Temple's bound by hand for the lowest Pᵉ level of charges −2, −3, +10 with masses 5, 1, ∞

Particles 1, 2 and 3 have charges −2, −3, +10 and masses 5, 1, ∞, and move in continuous space. With ħ = 1,
H = p₁²/10 + p₂²/2 − 20/r₁ − 30/r₂ + 6/r₁₂,
where r₁ and r₂ are measured from particle 3.
The Pᵉ sector has L = 1 and even parity. It has no s orbitals, so its continuum starts at E∞ = −250, the 2p energy of the pair (1, 3). Enclose its lowest level E₁ with a single exponential, relative to the binding energy B = E∞ − E₁.

Bounds are rounded outwards (lower ones down, upper ones up). Gaps and the final percentages come from the printed numbers.

The next level. Removing the positive term 6/r₁₂ lowers the first levels to −362.5 (2p2p), −300 (2p3p) and −278.125 (2p4p). On 2p2p and 2p3p, r₁₂ has the matrix D ≈ [0.17523, −0.056985; −0.056985, 0.42054], and by Cauchy–Schwarz 1/r₁₂ is at least the operator that is D⁻¹ on them and 0 elsewhere (Bazley's projection). Adding 6D⁻¹ to their energies gives [−326.681, 4.854; 4.854, −285.075], with eigenvalues −327.24 and −284.52. 2p4p and the higher states stay put, so, rounding down, E₂ ≥ −284.6. With no level in between, (H − E₁)(H + 284.6) ≥ 0, which is Temple's E₁ ≥ ⟨H⟩ − σ²/(−284.6 − ⟨H⟩) for a state with ⟨H⟩ < −284.6 and variance σ².

An uncorrelated function. Take φ = A exp(−50r₁ − 12.5r₂), with wⱼ = xⱼ + iyⱼ, A = w₁z₂ − z₁w₂ and θᵢ the angle at particle i:
Hφ/φ = −328.125 − 5/r₂ + 6/r₁₂.
Here ⟨1/r₂⟩ = 6.25 and ⟨1/r₁₂⟩ = 5.928, so ⟨H⟩ ≈ −328.1250 − 31.2500 + 35.5680 = −323.807. Also ⟨1/r₁₂²⟩ = 2924/81 + (8192/1215) ln(4) ≈ 45.446, ⟨1/r₂²⟩ = 625/12 and ⟨1/(r₂r₁₂)⟩ = 563/12. The covariances of 1/r₂ and 1/r₁₂ are
[13.021, 9.8667; 9.8667, 10.305].
Weighted by the coefficients in Hφ/φ, the diagonal gives 325.5 + 371.0 and the cross terms −592.0, so σ² ≈ 104.5. Subtracting 104.5/39.207 gives −326.48 ≤ E₁ ≤ −323.807.

A correlated function. Take φ = A exp(−50r₁ − 14r₂ + 1.25r₁₂):
Hφ/φ = −348.9375 − 2/r₂ + 3/r₁₂ + 12.5 cos θ₁ + 17.5 cos θ₂.
Here ⟨1/r₂⟩ ≈ 6.408474, ⟨1/r₁₂⟩ ≈ 6.000093, ⟨cos θ₁⟩ ≈ 0.2650037 and ⟨cos θ₂⟩ ≈ 0.9464418, so ⟨H⟩ ≈ −348.937500 − 12.816948 + 18.000279 + 3.312546 + 16.562732 = −323.878891, which rounds up to −323.8788. The covariances of 1/r₂, 1/r₁₂, cos θ₁ and cos θ₂ are
[13.87, 10.15, 0.4061, −0.2146; 10.15, 10.38, −0.04847, −0.1731; 0.4061, −0.04847, 0.1869, −0.006924; −0.2146, −0.1731, −0.006924, 0.008665].
Weighted by the coefficients in Hφ/φ, the diagonal gives 55.48 + 93.42 + 29.20 + 2.65 and the cross terms −151.92, so σ² ≈ 28.8. Subtracting 28.8/39.2788 gives −324.613 ≤ E₁ ≤ −323.8788.

For scale, a separate calculation with 91 Hylleraas terms gives −324.00199 ≤ E₁ ≤ −324.00124, whose upper end gives B ≈ 74.0. These are several choices of exp(−αr₁ − βr₂ + γr₁₂), some tuned on a coarse grid:
choice | α, β, γ | E₁ ≤ | σ² | E₁ ≥ | gap/B
hydrogenic | 50, 15, 0 | −320.649 | 498 | −334.5 | 0.19
tuned for ⟨H⟩ at γ = 0 | 49.5, 12.5, 0 | −323.815 | 108 | −326.57 | 0.037
tuned for Temple at γ = 0 | 50, 12.5, 0 | −323.807 | 104.5 | −326.48 | 0.036
tuned for ⟨H⟩ | 50, 13, 0.7 | −323.935 | 43.8 | −325.049 | 0.015
tuned for Temple | 50, 14, 1.25 | −323.8788 | 28.8 | −324.613 | 0.0099
exact cusps | 50, 15, 2.5 | −323.593 | 114.5 | −326.53 | 0.040

One more term, ψ = (1 + t f) A exp(−50r₁ − 14r₂ + 1.25r₁₂), with t chosen for the lower bound:
f | t | E₁ ≤ | σ² | E₁ ≥ | gap/B
r₁₂² | −0.61 | −323.7689 | 30.3 | −324.543 | 0.010
r₁r₂ cos θ₃ | 2.4 | −323.909 | 20.26 | −324.425 | 0.0070
(r₁ − r₂)² | 0.46 | −323.921 | 26.11 | −324.586 | 0.0090
r₂² | 1.3 | −323.935 | 24.75 | −324.565 | 0.0085
The table leaves out f = r₁₂, r₁r₂, r₁, r₂ and (r₁₂ − r₂), each of which removes under 3% of the lower bound's error. For f = r₁r₂ cos θ₃, in Lehmann's form, E₁ ≥ −284.6 + ‖(H + 284.6)ψ‖²/⟨ψ|H + 284.6|ψ⟩ ≈ −284.6 − (1571.67 − 5.92560t + 1.06948t²)/(39.2789 + 0.00506973t − 0.00498964t²), which at t = 2.4 is at least −324.425.

Measured from −324.00124, that function's upper bound is 0.12% of B higher and its lower bound 0.57% lower, against 52% without repulsion. Bazley's small matrix itself gives E₁ ≥ −327.3, which is 4.5% lower.